Extending a lower bound as orbitals are added: 6 electrons in 6 orbitals of carbodiimide

Carbodiimide (CH₂N₂, SMILES N=C=N, with its heavy atoms numbered from the left). Bond lengths in Å: N1–C, C–N3 1.20. We keep 6 electrons in 6 localized RHF/def2-SVP orbitals, and freeze the other 16. Filled in the mean field: 1 = σ(N1–C), 2 = π(N1–C), 3 = π(C–N3). Empty: 4 = π*′(N1–C–N3), 5 = π*(N1–C–N3), 6 = σ*(N1–C).

Let a_p and b_p remove an up and a down electron from orbital p, and E_pq = a_p†a_q + b_p†b_q. Then H = Σ h_pq E_pq + ½ Σ (pq|rs) (E_pq E_rs − δ_qr E_ps) is defined by these rounded integrals, with h_pq = h_qp and (pq|rs) = (qp|rs) = (rs|pq). Any others are set to zero. That can drop small repulsion integrals, apart from their mean field, which we add to h. With that and the rounding, this H is only a model of the active space. Energies are in millihartree.
h11 = −3783, h22 = −2740, h33 = −2309, h44 = −2292, h55 = −2309, h66 = −2171, h13 = 22, h16 = −66, h23 = 7, h24 = 24, h25 = 20, h34 = −209, h35 = 198, h45 = −46, h46 = 60, h56 = −15
(11|11) = 843, (11|22) = 596, (11|33) = 340, (11|44) = 521, (11|55) = 517, (11|66) = 766, (22|22) = 553, (22|33) = 291, (22|44) = 442, (22|55) = 438, (22|66) = 583, (33|33) = 553, (33|44) = 442, (33|55) = 438, (33|66) = 347, (44|44) = 528, (44|55) = 483, (44|66) = 527, (55|55) = 519, (55|66) = 526, (66|66) = 761
(12|12) = 81, (14|14) = 27, (15|15) = 27, (16|16) = 160, (24|24) = 68, (25|25) = 62, (26|26) = 36, (34|34) = 68, (35|35) = 62, (45|45) = 26, (46|46) = 42, (56|56) = 43
(11|16) = 45, (11|24) = 15, (11|25) = 14, (11|34) = 78, (11|35) = −75, (11|45) = 23, (11|46) = 20, (22|16) = 64, (22|24) = 51, (22|25) = 48, (22|34) = 52, (22|35) = −49, (22|45) = 37, (33|16) = −54, (33|24) = −52, (33|25) = −49, (33|34) = −51, (33|35) = 48, (33|45) = −37, (44|12) = 12, (44|16) = −36, (44|24) = −33, (44|25) = −24, (44|34) = 33, (44|35) = −24, (44|46) = 18, (55|16) = −37, (55|24) = −25, (55|25) = −32, (55|34) = 25, (55|35) = −32, (66|16) = 52, (66|24) = 21, (66|25) = 21, (66|34) = 77, (66|35) = −73, (66|45) = 24, (66|46) = 12
(12|46) = 38, (12|56) = 37, (14|26) = 19, (14|46) = −18, (15|26) = 19, (15|56) = −18, (16|24) = 76, (16|25) = 73, (16|26) = −12, (16|34) = −15, (16|35) = 15, (16|45) = 14, (24|25) = 56, (34|35) = −56

We have numbered the empty orbitals roughly in order of falling occupation, from a preliminary diagonalization of the whole active space. We begin with orbitals 1 to 4, dropping every term of H that has another, and then bring back the others one at a time. H, E₀, the operators and the sums over orbitals always refer to the orbitals kept so far.

E₀ is the lowest energy of this finite-basis H for 6 electrons with total spin 0. ⟨H⟩ is linear in the moments γ_pq = ⟨E_pq⟩ and Γ(pq|rs) = ⟨E_pq E_rs⟩ − δ_qr γ_ps, the spin-free one- and two-electron reduced density matrices (RDMs). As H is real, we can take the state to be real, with γ_pq = γ_qp and Γ(pq|rs) = Γ(rs|pq) = Γ(qp|sr). Minimizing ⟨H⟩ over all values of the moments that meet a chosen set of necessary conditions is a semidefinite program, and gives a lower bound (the variational 2-RDM method, or bootstrap).

Our operators are the excitations E_pq, the triplet excitations M_pq = √6 b_p†a_q, the singlet pairs S_pq = b_q a_p + b_p a_q, the triplet pairs T_pq = √6 a_q a_p, the hole pairs S† and T†, and c_p = √2 a_p and c†. The square roots only clear fractions. Averaging a state over all directions of its spin leaves γ and Γ unchanged, so we always do so, for trial states too. Then γ and Γ determine the averages of our operators' products. Normal ordering gives
⟨M_pq†M_rs⟩ = 3δ_pr γ_qs − Γ(qp|rs) − 2Γ(qs|rp)

The N-representability conditions that we impose are:
- Sum rules, two for the number of electrons and one for the total spin: Σ γ_pp = 6, Σ_r Γ(pq|rr) = 5γ_pq and Σ_r Γ(pr|rq) = −γ_pq.
- Box bounds: 0 ≤ γ_pp ≤ 2, 0 ≤ Γ(pp|qq) ≤ 4, and any other γ is within ±1 and Γ within ±2.
- ⟨A†A⟩ ≥ 0 for each single operator A above.
- The square O†O has ⟨O†O⟩ ≥ 0 for every real combination O of the operators in a chosen basis, so that their moment matrix ⟨A†B⟩ is positive semidefinite. It has a block for each type of operator, and the constant 1 counts as type E. Complete blocks give the P (S, T), Q (S†, T†) and G (E, M) conditions. With only two holes, as at the start, Q alone would already be exact.

This H is small enough to diagonalize, so we do that first. To make a trial state, we take the main kets of the exact lowest state, and optimize and round their amplitudes. This trial state, which we don't normalize, gives an upper bound. In its kets, pq creates the singlet pair a_p†b_q† + a_q†b_p†, and pp creates a_p†b_p†.
ψ = 100|11 22 33⟩ − 6|11 22 44⟩ − 6|11 33 44⟩ − |11 24 33⟩ − |22 33 44⟩
Its energy is U ≈ −10977.338, and its correlation energy, counted from its first ket, is 8.3. The orbitals hold 2.00, 1.99, 1.99 and 0.01 electrons, each rounded separately. By the gap we mean U minus the lower bound, and by a gain or loss a rise or fall of the lower bound. We also solve with complete blocks beforehand, and use that bound and E₀ to judge our progress and decide when to stop.

We start with the operators that come nearest to annihilating ψ, those whose ⟨A†A⟩ in ψ is under 0.7 times its average over all states with this number and spin:
Block E: all but the constant, E11, E22, E33, E41, E42 and E43
Block M: all but M41, M42 and M43
Block S: S14, S24, S34, S44
Block S†: all but S44†
Block T: T14, T24, T34
Block c: c4
Block c†: all but c4†
The bound is then −11297.

At each step we look for single operators or small groups that would rule out the current minimizer, and shortlist them, mainly by cheap estimates that use ψ. We try each candidate by solving again, and keep the one that raises the bound most per operator. Those that we show or work through are picked afterwards: the winner, and a sample that favours large gains and violations. Choices are made before rounding, and ties or very near ties are broken arbitrarily. Gains, losses and computed bounds follow from the rounded gaps, so a very small gain or loss shows as zero. Moments, matrix entries, weights and other diagnostics are each rounded from unrounded values, so they can disagree in the last digits, or show as zero when small. Numbers are computed in floating point unless they are called proved. Proved bounds are rounded outwards, and the windows between them come from the printed numbers, as do percentages. By the minimizer we mean the optimal moments, taken near their analytic centre if they aren't unique.

The dual solution is a certificate: it writes ⟨H⟩ as the bound plus nonnegative terms, such as weighted squares. A term's slack is its value in ψ, so the slacks add up to the gap and show where the bound, or ψ, falls short. In a tight certificate, an operator's square can therefore have a large weight only if the operator nearly annihilates ψ. A certificate's split into squares isn't unique, so squares that we quote in different places can come from different splits.

Step 1. The gap is 320. We try 25 candidates.
Terms with most slack, taking at most one from each block: 68(2 + Γ(24|24)) has 128; 68(2 + Γ(34|34)) has 128; 27(2 + Γ(14|14)) has 53.
The off-diagonal moments that lower the minimizer's energy most, relative to ψ, are Γ(24|24) = −2 (−0.12 in ψ; coefficient 68 in ⟨H⟩, counting every term with this moment), Γ(34|34) = −2 (−0.12 in ψ; coefficient 68 in ⟨H⟩) and Γ(22|24) = −1 (−0.02 in ψ; coefficient 102 in ⟨H⟩).
As a check, we then solve for each operator not yet in block E, with these gains: the constant → 2; E11 → 2; E22 → 2; E33 → 2; E41 → 56; E42 → 129; E43 → 129.
And for each not yet in block M: M41 → 56; M42 → 134; M43 → 134.
And for each not yet in block S: S11 → 53; S12 → 2; S13 → 0; S22 → 133; S23 → 2; S33 → 131.
And for each not yet in block S†: S44† → 320.
And for each not yet in block T: T12 → 2; T13 → 0; T23 → 2.
And for each not yet in block c: c1 → 0; c2 → 2; c3 → 0.
And for each not yet in block c†: c4† → 2.
The best of these is also the best of our candidates. We keep S44†, which puts a singlet pair into π*′(N1–C–N3). To see why S33† and S44† go together, note that S33†|11 22 44⟩ = S44†|11 22 33⟩. These kets have amplitudes −6 and 100 in ψ, so they cancel in S33† + 0.06 S44†. Its square averages to 0 in ψ, against 0.014 for S33† alone. The new certificate has S44† in the square of S22† + S33† + 0.4 S11† + 0.12 S44† + …, with weight 137, and its cross terms with S44† supply all of the coefficient 68 of Γ(24|24) in ⟨H⟩.

With 1 operator added, the gap is 0.101. We stop here, and accept this gap against the 0.101 that complete blocks would leave. We try removing each operator in turn, and drop 25 that add little. We keep these, with a gap of 0.103:
Complete blocks: S†
Block M: all but M11, M13, M31, M33, M41, M42 and M43

The sum-of-squares certificate for the conditions that we chose, rounded to rational numbers and verified in exact arithmetic, proves E₀ ≥ −10977.442.

With the trial state, we have proved −10977.442 ≤ E₀ ≤ −10977.337, a window of 0.105, or 1.3% of ψ's correlation energy. Our earlier diagonalization gave E₀ ≈ −10977.438, so the lower bound is off by 0.004 and the upper by 0.101.

Now bring back orbital 5, π*(N1–C–N3). That can lower E₀, so the last lower bound need not hold.

As before, we first diagonalize H, solve with complete blocks, and make a trial state:
ψ = 200|11 22 33⟩ − 12|11 22 44⟩ − 12|11 22 55⟩ − 12|11 33 44⟩ − 12|11 33 55⟩ + 11|11 22 45⟩ − 11|11 33 45⟩ + 3|11 22 34⟩ − 3|11 24 33⟩ + 3|11 44 55⟩ − 2|11 22 35⟩ − 2|11 25 33⟩ − 2|22 33 44⟩ − 2|22 33 55⟩ + |11 25 44⟩
Its energy is U ≈ −10997.041, and its correlation energy, counted from its first ket, is 28. The orbitals hold 2.00, 1.97, 1.97, 0.03 and 0.03 electrons.

With the basis that we have, the bound is −14103.

No operator in the basis acts on the new orbital yet. So for as long as box bounds account for over 30% of the gap, we try whole classes of operators that do, and keep the class that gains most per operator if it closes at least a fifth of the gap. The gap is 3106.
Slack in each block or other part of the certificate, leaving out any that rounds to zero: box bounds 3084, M 10, S† 12.
Terms with most slack: 175(2 + Γ(33|35)) has 347; 127(2 + Γ(24|52)) has 256.
Off the diagonal, the energy is lowered most by Γ(11|34) = −1.90 (0.05 in ψ; coefficient 156 in ⟨H⟩), Γ(11|35) = 2 (−0.03 in ψ; coefficient −150 in ⟨H⟩), Γ(24|52) = −2 (0.01 in ψ; coefficient 112 in ⟨H⟩) and Γ(34|53) = 2 (−0.01 in ψ; coefficient −112 in ⟨H⟩).
add | gain
E15, E25, E35, E45 | 210
E15, E25, E35, E45, E51, E52, E53, E54, E55 | 678
E51, E52, E53, E54 | 155
M15, M25, M35, M45 | 1353
M15, M25, M35, M45, M51, M52, M53, M54, M55 | 2309
M51, M52, M53, M54 | 1220
S15, S25, S35, S45, S55 | 142
S15†, S25†, S35†, S45†, S55† | 2227
T15, T25, T35, T45 | 212
T15†, T25†, T35†, T45† | 99
We keep S15†, S25†, S35†, S45† and S55†.

The gap is 879.
Slack by part: box bounds 838, single operators 1, M 6, S† 34.
Terms with most slack: 89(2 + Γ(35|54)) has 178; 76(2 + Γ(24|52)) has 153; 52(2 + Γ(13|51)) has 105.
Off the diagonal, the energy is lowered most by Γ(11|34) = −1.93 (0.05 in ψ; coefficient 156 in ⟨H⟩), Γ(11|35) = 1.86 (−0.03 in ψ; coefficient −150 in ⟨H⟩), Γ(24|52) = −2 (0.01 in ψ; coefficient 112 in ⟨H⟩) and Γ(25|33) = 2 (−0.03 in ψ; coefficient −98 in ⟨H⟩).
add | gain
E15, E25, E35, E45 | 209
E15, E25, E35, E45, E51, E52, E53, E54, E55 | 230
E51, E52, E53, E54 | 140
M15, M25, M35, M45 | 646
M15, M25, M35, M45, M51, M52, M53, M54, M55 | 865
M51, M52, M53, M54 | 306
S15, S25, S35, S45, S55 | 0
T15, T25, T35, T45 | 212
T15†, T25†, T35†, T45† | 95
We keep M15, M25, M35 and M45.

The gap is 232.9.
Slack by part: box bounds 96, single operators 2, M 17, S† 118.
add | gain
E15, E25, E35, E45 | 94.3
E15, E25, E35, E45, E51, E52, E53, E54, E55 | 113.3
E51, E52, E53, E54 | 35.0
M51, M52, M53, M54 | 144.6
M51, M52, M53, M54, M55 | 219.3
S15, S25, S35, S45, S55 | 23.9
T15, T25, T35, T45 | 103.8
T15†, T25†, T35†, T45† | 22.0
We keep M51, M52, M53, M54 and M55.

If a square averages to −v at the minimizer, forcing it up to zero should raise the bound by about kv²/2, where k is its stiffness. A new operator often gains more than that, since it allows other squares too. One extra solve gives the stiffness of every square: 1/k = gᵀ(∇²Φ)⁻¹g, where g is the gradient of that average with respect to the independent moments, and Φ = −μ Σ log det is the interior-point solver's barrier, summed over the blocks and scalar inequalities, at the central path's point with μ = gap/200. These estimates can be a poor guide, so we leave them out of a step's table, or its set of worked examples, if that has an estimate far above the gap.

Step 1. The gap is 13.59. We try 22 candidates, and show 11.
Slack by part: single operators 0.2, M 7.7, S† 5.7.
(a) The minimizer has Γ(11|34) = −0.11 (0.05 in ψ; coefficient 156 in ⟨H⟩). For A = M13 and B = M14,
⟨A†A⟩ = 3γ33 − 2Γ(11|33) − Γ(13|31) = 0
⟨A†B⟩ = 3γ34 − 2Γ(11|34) − Γ(13|41) = 0.13, ⟨B†B⟩ = 3γ44 − 2Γ(11|44) − Γ(14|41) = 0.04
So O = A − 0.9B has ⟨O†O⟩ = −0.20, against 0.002 in ψ.
Adding M13 would give the enlarged matrix the lowest eigenvalue −0.18, whose eigenvector's square has stiffness 110, which suggests a gain of 1.8. It gains 5.88.
(b) The minimizer has Γ(12|41) = 0.12 (0.03 in ψ; coefficient 0 in ⟨H⟩) and Γ(12|51) = 0.10 (0.02 in ψ; coefficient 0 in ⟨H⟩). For A = M11, B = M24, C = M25 and D = M52,
⟨A†A⟩ = 3γ11 − 3Γ(11|11) = 0.07
⟨A†B⟩ = −Γ(11|24) − 2Γ(12|41) = −0.078, ⟨B†B⟩ = 3γ44 − 2Γ(22|44) − Γ(24|42) = 0.05
⟨A†C⟩ = −Γ(11|25) − 2Γ(12|51) = −0.073, ⟨B†C⟩ = 3γ45 − 2Γ(22|45) − Γ(24|52) = 0.016, ⟨C†C⟩ = 3γ55 − 2Γ(22|55) − Γ(25|52) = 0.07
⟨A†D⟩ = −Γ(11|25) − 2Γ(12|51) = −0.07, ⟨B†D⟩ = −3Γ(24|25) = 0.37, ⟨C†D⟩ = −3Γ(25|25) = 0.37, ⟨D†D⟩ = 3γ22 − 2Γ(22|55) − Γ(25|52) = 5.71
So O = A + B + 0.8C − 0.1D has ⟨O†O⟩ = −0.14, against 0.064 in ψ.
Adding M11 would give eigenvalue −0.077 and stiffness 420, so we expect 1.2. It gains 3.80.
Gains from other candidates: E13 and E14 → 3.15; M33 → 3.80; M43 → 5.37; S34 and S35 → 1.12; T35 and T45 → 1.62; T12† and T15† → 3.37; T13† and T14† → 3.71; T23†, T34† and T35† → 3.25; T23† and T35† → 1.51.
We keep M13, which moves an electron from π(C–N3) to σ(N1–C) and flips its spin. Since M13 puts an electron into the nearly full σ(N1–C), it nearly annihilates ψ, and its square averages to only 0.0012 there. The new certificate has M13 in the square of M14 − 0.91 M15 − 0.84 M13 − 0.15 M22 + …, with weight 41, and its cross terms with M13 supply 139 of the coefficient 156 of Γ(11|34) in ⟨H⟩.

Step 2. The gap is 7.71. We try 22 candidates, and show 9.
Slack by part: single operators 0.2, M 4.9, S† 2.6.
(a) The minimizer has γ33 = 1.958 (1.973 in ψ) and Γ(23|35) = −0.001 (0.017 in ψ; coefficient 0 in ⟨H⟩). For A = M33, B = M25 and C = M53,
⟨A†A⟩ = 3γ33 − 3Γ(33|33) = 0
⟨A†B⟩ = −2Γ(23|35) − Γ(25|33) = 0.023, ⟨B†B⟩ = 3γ55 − 2Γ(22|55) − Γ(25|52) = 0.09
⟨A†C⟩ = −3Γ(33|35) = 0.13, ⟨B†C⟩ = −3Γ(25|35) = −0.10, ⟨C†C⟩ = 3γ33 − 2Γ(33|55) − Γ(35|53) = 5.84
So O = A − 0.3B − 0.03C has ⟨O†O⟩ = −0.010, against 0.0073 in ψ.
Adding M33 would give eigenvalue −0.018 and stiffness 1200, so we expect 0.19. It gains 0.72.
(b) The minimizer has Γ(34|35) = 0.138 (0.109 in ψ; coefficient −112 in ⟨H⟩) and Γ(33|45) = 0.015 (0.026 in ψ; coefficient −74 in ⟨H⟩). For A = M34, B = M35, C = M43 and D = M53,
⟨A†A⟩ = 3γ44 − 2Γ(33|44) − Γ(34|43) = 0.0966
⟨A†B⟩ = 3γ45 − 2Γ(33|45) − Γ(34|53) = −0.0210, ⟨B†B⟩ = 3γ55 − 2Γ(33|55) − Γ(35|53) = 0.0993
⟨A†C⟩ = −3Γ(34|34) = 0.466, ⟨B†C⟩ = −3Γ(34|35) = −0.414, ⟨C†C⟩ = 3γ33 − 2Γ(33|44) − Γ(34|43) = 5.84
⟨A†D⟩ = −3Γ(34|35) = −0.414, ⟨B†D⟩ = −3Γ(35|35) = 0.414, ⟨C†D⟩ = −2Γ(33|45) − Γ(34|53) = −0.02, ⟨D†D⟩ = 3γ33 − 2Γ(33|55) − Γ(35|53) = 5.84
So O = A − 0.9B − 0.14C + 0.13D has ⟨O†O⟩ = −0.011, against 0.0082 in ψ.
Adding M43 would give eigenvalue −0.038 and stiffness 1400, so we expect 1.0. It gains 0.83.
Gains from other candidates: E12 and E15 → 0.15; E13 and E31 → 0.46; M41 → 0.29; M42 → 0.74; T34, T35 and T45 → 0.18; T12† and T15† → 0.35; T23†, T34† and T35† → 0.81.
We keep M43, which moves an electron from π(C–N3) to π*′(N1–C–N3) and flips its spin. Note that M34|11 22 44⟩ = −M43|11 22 33⟩. These kets have amplitudes −12 and 200 in ψ, so they cancel in M34 − 0.06 M43. Its square averages to 0.019 in ψ, against 0.040 for M34 alone. The new certificate has M43 in the square of M34 + 0.84 M22 − 0.76 M35 − 0.14 M43 + …, with weight 16, and its cross terms with M43 supply 13 of the coefficient 68 of Γ(34|34) in ⟨H⟩.

Step 3. The gap is 6.88. We try 22 candidates.
Terms with most slack: the square of M32 + 0.92 M23 + 0.9 M34 − 0.75 M54 + … with weight 11 has 2.4; the square of S33† + 0.86 S11† + 0.24 S22† − 0.12 S45† + … with weight 90 has 0.9.
As a check, we then solve for each operator not yet in block M, with these gains: M11 → 0.61; M31 → 0.19; M33 → 0.61; M41 → 0.25; M42 → 0.28.
The best of these is also the best of our candidates. We keep M11, which flips the spin in σ(N1–C).

Step 4. The gap is 6.27. We try 22 candidates, and show 8.
add | lowest eigenvector of the enlarged matrix | eigenvalue −v | eigenvector's square in ψ | k | kv²/2 | gain
E12, E15 | 0.7 E15 − 0.7 E12 | −0.0015 | 0.00029 | 19000 | 0.02 | 0.06
E24, E34, E54 | 0.7 E54 − 0.5 E24 − 0.5 E34 | −0.011 | 0.023 | 1400 | 0.08 | 0.13
E25, E35, E45 | 0.7 E45 + 0.5 E35 − 0.5 E25 | −0.010 | 0.023 | 1600 | 0.08 | 0.12
M31 | M13 + 0.2 M31 + 0.1 M35 + 0.1 M14 + … | −0.0029 | 0.0022 | 21000 | 0.09 | 0.20
M42 | 0.6 M24 + 0.5 M25 − 0.4 M54 − 0.09 M42 + … | −0.021 | 0.0048 | 490 | 0.11 | 0.49
T12†, T14† | 0.7 T12† + 0.7 T14† | −0.0060 | 0.00029 | 3500 | 0.06 | 0.16
T12†, T15† | 0.7 T12† + 0.7 T15† | −0.0061 | 0.00029 | 3200 | 0.06 | 0.16
T15†, T25† | 0.9 T15† − 0.4 T25† | −0.0039 | 0.0059 | 2300 | 0.02 | 0.03
We keep M42, which moves an electron from π(N1–C) to π*′(N1–C–N3) and flips its spin. Note that M24|11 33 44⟩ = −M42|11 22 33⟩. These kets have amplitudes −12 and 200 in ψ, so they cancel in M24 − 0.06 M42. Its square averages to 0.019 in ψ, against 0.040 for M24 alone. The new certificate has M42 in the square of M11 + 0.5 M22 + 0.46 M24 − 0.07 M42 + …, with weight 162, and its cross terms with M42 supply 29 of the coefficient 68 of Γ(24|24) in ⟨H⟩.

Step 5. The gap is 5.78. We try 23 candidates, and show 7.
Gains from some candidates: E24, E34, E35 and E54 → 0.60; E24, E34 and E54 → 0.42; E25, E35 and E45 → 0.38; M31 → 0.04; T25, T34 and T35 → 0.00; T24† and T34† → 0.00; T24†, T34† and T35† → 0.00.
A larger group can help where its members can't. So when progress is slow, we may also add many of a block's operators at once, and repeatedly drop those that the certificate needs least. Of the groups along the way that are small enough for one step (never over 14) and keep over 15% of the gain that the pruning starts with, we take the one that gains most per operator. Blocks that are hardly violated or lack fewer than four operators are left out. A dash means that the operators added gain too little to be worth pruning, or that pruning left no such group.
block | lowest eigenvalue if complete | missing operators | gain from all | group left by pruning | its gain | per operator
E | −0.077 | 26 | 3.44 | 1, E24, E25, E33, E34, E35, E42, E43, E44, E45, E52, E53, E54, E55 | 3.32 | 0.24
S | −0.0091 | 15 | 0.05 | – | – | –
T | −0.0062 | 10 | 0.00 | – | – | –
T† | −0.0071 | 10 | 0.02 | – | – | –
We keep the constant, E24, E25, E33, E34, E35, E42, E43, E44, E45, E52, E53, E54 and E55.

With 32 operators added, the gap is 2.461. We stop here, and accept this gap against the 2.003 that complete blocks would leave. We try removing each operator in turn, and drop M14, M15, M21, M51 and S23†, which add little. The gap is then 2.578.

The sum-of-squares certificate for the conditions that we chose, rounded to rational numbers and verified in exact arithmetic, proves E₀ ≥ −10999.619.

With the trial state, we have proved −10999.619 ≤ E₀ ≤ −10997.040, a window of 2.579, or 9.2% of ψ's correlation energy. Our earlier diagonalization gave E₀ ≈ −10997.319, so the lower bound is off by 2.300 and the upper by 0.279.

Now bring back orbital 6, σ*(N1–C).

As before, we first diagonalize H, solve with complete blocks, and make a trial state:
ψ = 200|11 22 33⟩ − 12|11 22 44⟩ − 12|11 22 55⟩ + 11|11 22 45⟩ − 11|11 33 44⟩ − 11|11 33 55⟩ − 10|11 33 45⟩ − 9|22 33 66⟩ − 4|11 24 33⟩ − 4|16 24 33⟩ − 4|16 25 33⟩ + 3|11 22 34⟩ − 3|11 25 33⟩ − 3|11 33 66⟩ + 3|11 44 55⟩ − 2|11 22 35⟩ + 2|12 33 46⟩ + 2|12 33 56⟩ − 2|22 33 44⟩ − 2|22 33 55⟩ + |11 24 55⟩ + |11 25 44⟩ − |12 33 66⟩ + |16 22 34⟩ − |16 22 35⟩ + |16 24 55⟩ + |16 25 44⟩ − |16 33 45⟩ + |33 44 66⟩ + |33 45 66⟩
Its energy is U ≈ −11018.857, and its correlation energy, counted from its first ket, is 50. The orbitals hold 1.99, 1.97, 1.97, 0.03, 0.03 and 0.01 electrons.

With the basis that we have, the bound is −15943.

The gap is 4924.
Off the diagonal, the energy is lowered most by Γ(16|42) = −2 (0.01 in ψ; coefficient 152 in ⟨H⟩), Γ(16|16) = −2 (−0.09 in ψ; coefficient 160 in ⟨H⟩) and Γ(16|52) = −2 (0.01 in ψ; coefficient 146 in ⟨H⟩).
add | gain
E16, E26, E36, E46, E56 | 2957
E16, E26, E36, E46, E56, E61, E62, E63, E64, E65, E66 | 3616
E61, E62, E63, E64, E65 | 2424
M16, M26, M36, M46, M56 | 1477
M16, M26, M36, M46, M56, M61, M62, M63, M64, M65, M66 | 3585
M61, M62, M63, M64, M65 | 2033
S16, S26, S36, S46, S56, S66 | 298
S16†, S26†, S36†, S46†, S56†, S66† | 2818
T16, T26, T36, T46, T56 | 51
T16†, T26†, T36†, T46†, T56† | 91
We keep E16, E26, E36, E46 and E56.

The gap is 1967.
Slack by part: box bounds 1895, single operators 3, E 57, M 6, S† 6.
Terms with most slack: 160(2 + Γ(16|16)) has 306; 76(2 + Γ(12|64)) has 152; 76(2 + Γ(12|46)) has 151.
Off the diagonal, the energy is lowered most by Γ(16|16) = −2 (−0.09 in ψ; coefficient 160 in ⟨H⟩), Γ(16|66) = −1.97 (0.00 in ψ; coefficient 104 in ⟨H⟩), Γ(12|64) = −2 (0.00 in ψ; coefficient 76 in ⟨H⟩) and Γ(12|46) = −2 (−0.01 in ψ; coefficient 76 in ⟨H⟩).
add | gain
E61, E62, E63, E64, E65 | 629
E61, E62, E63, E64, E65, E66 | 659
M16, M26, M36, M46, M56 | 933
M16, M26, M36, M46, M56, M61, M62, M63, M64, M65, M66 | 1549
M61, M62, M63, M64, M65 | 689
S16, S26, S36, S46, S56, S66 | 52
S16†, S26†, S36†, S46†, S56†, S66† | 1636
T16, T26, T36, T46, T56 | 6
T16†, T26†, T36†, T46†, T56† | 5
We keep S16†, S26†, S36†, S46†, S56† and S66†.

The gap is 331.
Slack by part: box bounds 149, single operators 1, E 41, M 5, S† 135.
Terms with most slack: the square of S11† + 0.93 S66† + 0.63 S55† + 0.62 S44† + … with weight 20 has 116; 38(2 − Γ(14|62)) has 76; 36(2 − Γ(15|62)) has 72.
Off the diagonal, the energy is lowered most by Γ(12|64) = −1.99 (0.00 in ψ; coefficient 76 in ⟨H⟩), Γ(12|65) = −2.00 (0.00 in ψ; coefficient 74 in ⟨H⟩), Γ(56|56) = −1.43 (0.00 in ψ; coefficient 43 in ⟨H⟩) and Γ(46|46) = −1.29 (0.00 in ψ; coefficient 42 in ⟨H⟩).
add | gain
E61, E62, E63, E64, E65 | 145
E61, E62, E63, E64, E65, E66 | 155
M16, M26, M36, M46, M56 | 189
M16, M26, M36, M46, M56, M61, M62, M63, M64, M65, M66 | 297
M61, M62, M63, M64, M65 | 30
S16, S26, S36, S46, S56, S66 | 39
T16, T26, T36, T46, T56 | 3
T16†, T26†, T36†, T46†, T56† | 1
We keep M16, M26, M36, M46 and M56.

In tables, O combines the new operators, and perhaps some already in the basis, so that its square has a negative average at the minimizer.

Step 1. The gap is 141.7. We try 31 candidates, and show 9.
Terms with most slack: the square of S11† + 0.95 S66† + 0.64 S55† + 0.62 S44† + … with weight 19 has 112.
Off the diagonal, the energy is lowered most by Γ(56|56) = −1.40 (0.00 in ψ; coefficient 43 in ⟨H⟩), Γ(46|46) = −1.37 (0.00 in ψ; coefficient 42 in ⟨H⟩), Γ(16|16) = −0.22 (−0.09 in ψ; coefficient 160 in ⟨H⟩) and Γ(16|24) = −0.21 (−0.10 in ψ; coefficient 152 in ⟨H⟩).
add | O | ⟨O†O⟩ | in ψ | gain
E14 | E14 − 0.7 E54 − 0.7 E55 | −0.19 | 0.040 | 0.2
E21 | E21 − 0.8 E24 + 0.7 E25 | −0.16 | 0.031 | 1.2
E64 | E46 + E64 | −2.7 | 0.04 | 27.3
E65 | E56 + E65 | −2.8 | 0.04 | 29.2
M14 | M14 − M32 | −0.34 | 0.087 | 0.2
M64 | M46 − M64 | −8.2 | 0.12 | 27.9
M65 | M56 − M65 | −8.3 | 0.12 | 29.8
S44, S55, S66 | S66 + 0.7 S44 + 0.7 S55 | −7.7 | 0.08 | 95.4
T12†, T34† | T34† + 0.9 T12† | −0.80 | 0.044 | 0.0
We keep S44, S55 and S66. Since S44 takes an electron from the nearly empty π*′(N1–C–N3), it nearly annihilates ψ, and its square averages to only 0.028 there. The new certificate has S44 in the square of S66 + 0.53 S55 + 0.51 S44, with weight 18, and its cross terms with S44 supply 37 of the coefficient 42 of Γ(46|46) in ⟨H⟩.

Step 2. The gap is 46.3. We try 31 candidates.
Terms with most slack: the square of S11† + 0.27 S22† − 0.17 S12† + 0.16 S66† + … with weight 223 has 13; the square of E16 − 0.34 E33 − 0.25 E44 + 0.67 + … with weight 396 has 11.
Off the diagonal, the energy is lowered most by Γ(16|16) = −0.25 (−0.09 in ψ; coefficient 160 in ⟨H⟩), Γ(16|24) = −0.22 (−0.10 in ψ; coefficient 152 in ⟨H⟩) and Γ(16|25) = −0.20 (−0.10 in ψ; coefficient 146 in ⟨H⟩).
As a check, we then solve for each operator not yet in block E, with these gains: E11 → 1.8; E12 → 0.3; E13 → 1.9; E14 → 1.4; E15 → 1.8; E21 → 2.7; E22 → 3.1; E23 → 0.2; E31 → 0.4; E32 → 0.3; E41 → 0.0; E51 → 0.0; E61 → 16.1; E62 → 0.5; E63 → 0.4; E64 → 3.2; E65 → 3.3; E66 → 2.6.
And for each not yet in block S: S11 → 2.1; S12 → 0.0; S13 → 0.0; S14 → 0.0; S15 → 0.0; S16 → 4.1; S22 → 2.2; S23 → 0.0; S24 → 0.1; S25 → 0.2; S26 → 0.0; S33 → 0.0; S34 → 0.0; S35 → 0.1; S36 → 0.0; S45 → 2.9; S46 → 0.0; S56 → 0.0.
The best of these is also the best of our candidates. We keep E61, which moves an electron from σ(N1–C) to σ*(N1–C).

Steps 3 to 12, showing only what we keep:
step | gap | add | O | ⟨O†O⟩ | in ψ | gain
3 | 30.2 | M64 | M56 + M64 | −7.9 | 0.10 | 4.3
4 | 25.88 | M33 | M33 + 0.6 M55 + 0.5 M44 | −0.055 | 0.0071 | 3.76
5 | 22.12 | E22 | E22 + E45 − 0.94 E33 + 0.9 E54 | −0.061 | 0.017 | 3.22
6 | 18.90 | S16 | S16 − 0.9 S55 | −0.28 | 0.033 | 2.45
7 | 16.45 | E12 | E12 + 0.9 E46 + 0.5 E44 | −0.078 | 0.026 | 1.67
8 | 14.78 | S22 | S66 + 0.4 S55 + 0.1 S22 | −0.030 | 0.028 | 1.10
9 | 13.68 | S11 | S66 + 0.07 S11 + 0.05 S22 | −0.016 | 0.0079 | 1.33
10 | 12.35 | E21 | E56 + 0.9 E21 + 0.6 E46 | −0.025 | 0.0054 | 0.97
11 | 11.38 | E11 | E11 − E22 − E45 − 0.9 E54 − 0.6 E44 | −0.046 | 0.051 | 0.80
12 | 10.58 | S33 | S44 + 0.9 S55 − 0.7 S16 + 0.1 S22 + 0.1 S33 | −0.034 | 0.0082 | 0.50

With 30 operators added, the gap is 10.08. We stop here to keep the program small. We try removing each operator in turn, and drop M23, M26, M32, M36, M43 and S25†, which add little. The gap is then 10.59.

The sum-of-squares certificate for the conditions that we chose, rounded to rational numbers and verified in exact arithmetic, proves E₀ ≥ −11029.45. These are some of its main squares:
weight | operator | slack
602 | E16 − 0.25 E33 − 0.21 E55 + 0.76 + … | 0.9
340 | E33 + 0.8 E55 + 0.79 E44 − 3.28 + … | 0.4
165 | M33 + 0.72 M44 + 0.72 M55 + 0.48 M22 + … | 0.6
131 | S33† + 0.2 S35† − 0.16 S34† − 0.11 S45† + … | 0.2
101 | S22† + 0.11 S45† + 0.06 S44† + 0.06 S55† + … | 0.4
Note that S33†|11 22 45⟩ = 2 S45†|11 22 33⟩. These kets have amplitudes 11 and 200 in ψ, so they cancel in S33† − 0.11 S45†. Its square averages to 0.029 in ψ, against 0.053 for S33† alone.

With the trial state, we have proved −11029.45 ≤ E₀ ≤ −11018.85, a window of 10.60, or 21% of ψ's correlation energy. Our earlier diagonalization gave E₀ ≈ −11020.12, so the lower bound is off by 9.33 and the upper by 1.27.

Here is a summary, with the gaps that complete blocks would leave, alone and with the T1 and T2 conditions (⟨O†O + OO†⟩ ≥ 0 for every cubic O):
orbitals | operators kept | gap | with P, Q and G | with T1 and T2 too
4 | 19 | 0.103 | 0.101 | 0.101
5 | 46 | 2.578 | 2.003 | 0.286
6 | 70 | 10.59 | 4.82 | 1.321